Bound states of a waveguide junction with four leads

· · A · · · · · ·
· B C D · · E · ↑
· · F G H I J K L
· ← M · N O P · ·
· · Q · · R · · ·
S T U V · · · · ·
↓ · · ↓ · · · · ·

A to V are unit squares. Each arrow continues its row or column to infinity. With hard walls, bound the eigenvalues λₙ of −∇² below the continuum.

Bounds are rounded outwards (lower ones down, upper ones up). Gaps and binding energies come from the printed numbers.

The leads are 1 wide, so the continuum's edge is π² = 9.869604. Hersch's method gives each shared border its own number p, and adds p∫ψ² over that border to the energy on one side and −p∫ψ² on the other, which changes nothing in total. Each piece then separates into intervals with these Robin coefficients at their ends (∞ at walls), and λ₁ is at least the lowest piece's level. The table gives each interval's two coefficients and its ground state, with rounded constants and coordinates measured within the piece, and adds up the exact levels, each rounded down.

piece | x ends: ground state | y ends: ground state | level ≥
A | (∞, ∞): sin(πx) | (−2.68, ∞): sinh(2.65(1−y)) | 9.86 − 7.05 = 2.81
B | (∞, −2.68): sinh(2.65x) | (∞, ∞): sin(πy) | −7.05 + 9.86 = 2.81
C | (2.68, −0.28): sin(0.944x + 0.34) | (0.42, 2.68): sin(1.39(1−y) + 0.48) | 0.89 + 1.92 = 2.81
D | (0.28, ∞): sin(1.73(1−x)) | (−1.06, ∞): sinh(0.427(1−y)) | 2.99 − 0.19 = 2.80
E | (∞, ∞): sin(πx) | (−2.68, ∞): sinh(2.65(1−y)) | 9.86 − 7.05 = 2.81
F | (∞, −0.03): sin(1.55x) | (1.75, −0.42): sin(0.639y + 0.35) | 2.40 + 0.40 = 2.80
G | (0.03, −0.98): cosh(1.18x + 0.026) | (∞, 1.06): sin(2.05y) | −1.39 + 4.19 = 2.80
H | (0.98, −0.46): sin(0.243x + 0.24) | (0.15, ∞): sin(1.66(1−y)) | 0.05 + 2.75 = 2.80
I | (0.46, 0.1): cos(0.713x − 0.57) | (−0.08, ∞): sin(1.52(1−y)) | 0.50 + 2.30 = 2.80
J | (−0.1, 2.65): sin(1.09(1−x) + 0.39) | (0.19, 2.68): sin(1.27(1−y) + 0.44) | 1.18 + 1.62 = 2.80
K | (−2.65, 1.83): cosh(2.65(1−x) + 0.85) | (∞, ∞): sin(πy) | −7.05 + 9.86 = 2.81
L | (−1.83, ∞): sinh(1.72(1−x)) | (∞, 2.66): sin(2.41y) | −2.95 + 5.78 = 2.83
M | (2.66, ∞): sin(2.41(1−x)) | (2.64, −1.75): sinh(1.73y + 0.78) | 5.78 − 2.99 = 2.79
N | (∞, −0.77): sin(0.812x) | (∞, −0.15): sin(1.47y) | 0.65 + 2.15 = 2.80
O | (0.77, 0.74): cos(1.16x − 0.59) | (2.68, 0.08): sin(1.21y + 0.42) | 1.33 + 1.46 = 2.79
P | (−0.74, ∞): sin(0.861(1−x)) | (∞, −0.19): sin(1.44y) | 0.74 + 2.07 = 2.81
Q | (∞, ∞): sin(πx) | (1.11, −2.64): cosh(2.65y + 0.45) | 9.86 − 7.03 = 2.83
R | (∞, ∞): sin(πx) | (∞, −2.68): sinh(2.65y) | 9.86 − 7.05 = 2.81
S | (∞, −1.83): sinh(1.72x) | (2.66, ∞): sin(2.41(1−y)) | −2.95 + 5.78 = 2.83
T | (1.83, −2.65): cosh(2.65x + 0.85) | (∞, ∞): sin(πy) | −7.05 + 9.86 = 2.81
U | (2.65, 1.83): cos(1.78x − 0.98) | (∞, −1.11): sinh(0.581y) | 3.16 − 0.34 = 2.82
V | (−1.83, ∞): sinh(1.72(1−x)) | (2.66, ∞): sin(2.41(1−y)) | −2.95 + 5.78 = 2.83

The leads at L, M, S and V, with p = −2.66, have π² − 2.66² ≥ 2.79. So λ₁ ≥ 2.79.

Cutting off a lead 1.5 widths down with a Robin wall of coefficient κ leaves a tail that costs at least its threshold minus κ². So λₙ is at least the smaller of that and the cut region's n-th level, which finite elements bound by Lehmann–Goerisch. The same functions, with tails that decay at the rate κ, give upper bounds. Binding is the edge minus the upper bound.

n | κ | lower | upper | binding/edge | gap/binding
1 | 2.607 | 3.07077 | 3.07081 | 68.9% | 0.00059%
2 | 2.42 | 4.00972 | 4.00978 | 59.4% | 0.0010%
3 | 2.016 | 5.80065 | 5.80074 | 41.2% | 0.0022%
4 | 1.545 | 7.48034 | 7.48048 | 24.2% | 0.0059%
5 | 1.437 | 7.80154 | 7.80169 | 21.0% | 0.0073%
6 | 1.37 | 7.98971 | 7.98987 | 19.0% | 0.0085%
7 | 1.11 | 8.63682 | 8.63701 | 12.5% | 0.015%
8 | 0.7777 | 9.26415 | 9.26446 | 6.13% | 0.051%
9 | 0.7717 | 9.27351 | 9.27382 | 6.04% | 0.052%

Neumann cuts at the arrows' tails leave level 10 at or above 10.21, so exactly nine levels lie below the edge. The maps give the trial probabilities in percent (uncertified), with the sign of ψ, or ± where both signs matter.

n = 1, with under 1% in the leads:
 ·  · <1  ·  ·  ·  ·  ·  ·
 · <1 <1 <1  ·  · <1  ·  ·
 ·  · <1  1  9 25 13 <1 <1
 ·  · <1  ·  9 32 10  ·  ·
 ·  · <1  ·  ·  1  ·  ·  ·
<1 <1 <1 <1  ·  ·  ·  ·  ·

n = 2, with under 1% in the leads:
  ·   ·  +1   ·   ·   ·   ·   ·   ·
  ·  +1 +31 +19   ·   ·  <1   ·   ·
  ·   · +24 +22  +1  <1  <1  <1  <1
  ·   ·  +1   ·  <1  <1  <1   ·   ·
  ·   ·  <1   ·   ·  <1   ·   ·   ·
 <1  <1  <1  <1   ·   ·   ·   ·   ·

n = 3, with under 1% in the leads:
  ·   ·  <1   ·   ·   ·   ·   ·   ·
  ·  <1  +1  <1   ·   ·  +2   ·   ·
  ·   ·  <1  −1 −19  ±8 +33  +3  <1
  ·   ·  <1   · −15  ±7 +11   ·   ·
  ·   ·  <1   ·   ·  <1   ·   ·   ·
 <1  <1  <1  <1   ·   ·   ·   ·   ·

n = 4, with 7% in the leads (rounding makes the sum 102%):
  ·   ·  −1   ·   ·   ·   ·   ·   ·
  ·  <1  −4  −1   ·   ·  <1   ·   ·
  ·   ·  +4  <1  <1  <1  <1  <1  <1
  ·   · +20   ·  <1  <1  <1   ·   ·
  ·   · +15   ·   ·  <1   ·   ·   ·
 +1  +5 +33 +11   ·   ·   ·   ·   ·

n = 5, with 3% in the leads:
  ·   ·  +3   ·   ·   ·   ·   ·   ·
  ·  +3 +19  ±1   ·   ·  −1   ·   ·
  ·   ·  ±4 −11  −8  ±1  −7  −2  <1
  ·   ·  −6   ·  ±1 +10  +1   ·   ·
  ·   ·  ±1   ·   ·  +2   ·   ·   ·
 <1  +2 +10  +4   ·   ·   ·   ·   ·

n = 6, with 9% in the leads (rounding makes the sum 98%):
  ·   ·  <1   ·   ·   ·   ·   ·   ·
  ·  <1  <1  −1   ·   ·  −1   ·   ·
  ·   ·  +7  −3  −8  ±1  −7  −2  <1
  ·   · +24   ·  ±1 +11  +2   ·   ·
  ·   ·  ±2   ·   ·  +2   ·   ·   ·
 <1  −2 −10  −5   ·   ·   ·   ·   ·

n = 7, with 4% in the leads:
  ·   ·  +4   ·   ·   ·   ·   ·   ·
  ·  +5 +19  −5   ·   ·  +1   ·   ·
  ·   ·  ±2 −15  +5  +3  +4  +2  +1
  ·   ·  +8   ·  +2 −10  −5   ·   ·
  ·   ·  +1   ·   ·  −2   ·   ·   ·
 <1  <1  −1  −1   ·   ·   ·   ·   ·

n = 8, with 30% in the leads:
  ·   ·  <1   ·   ·   ·   ·   ·   ·
  ·  <1  <1  <1   ·   ·  <1   ·   ·
  ·   ·  <1  <1  −1  −3  ±1 +16 +43
  ·   ·  <1   ·  +1  +3  <1   ·   ·
  ·   ·  <1   ·   ·  +1   ·   ·   ·
 +1  <1  <1  <1   ·   ·   ·   ·   ·

n = 9, with 34% in the leads:
  ·   ·  <1   ·   ·   ·   ·   ·   ·
  ·  <1  <1  <1   ·   ·  <1   ·   ·
  ·   ·  <1  <1  <1  <1  <1  <1  −1
  ·   ·  <1   ·  <1  <1  <1   ·   ·
  ·   ·  <1   ·   ·  <1   ·   ·   ·
+44 +16  ±1  −4   ·   ·   ·   ·   ·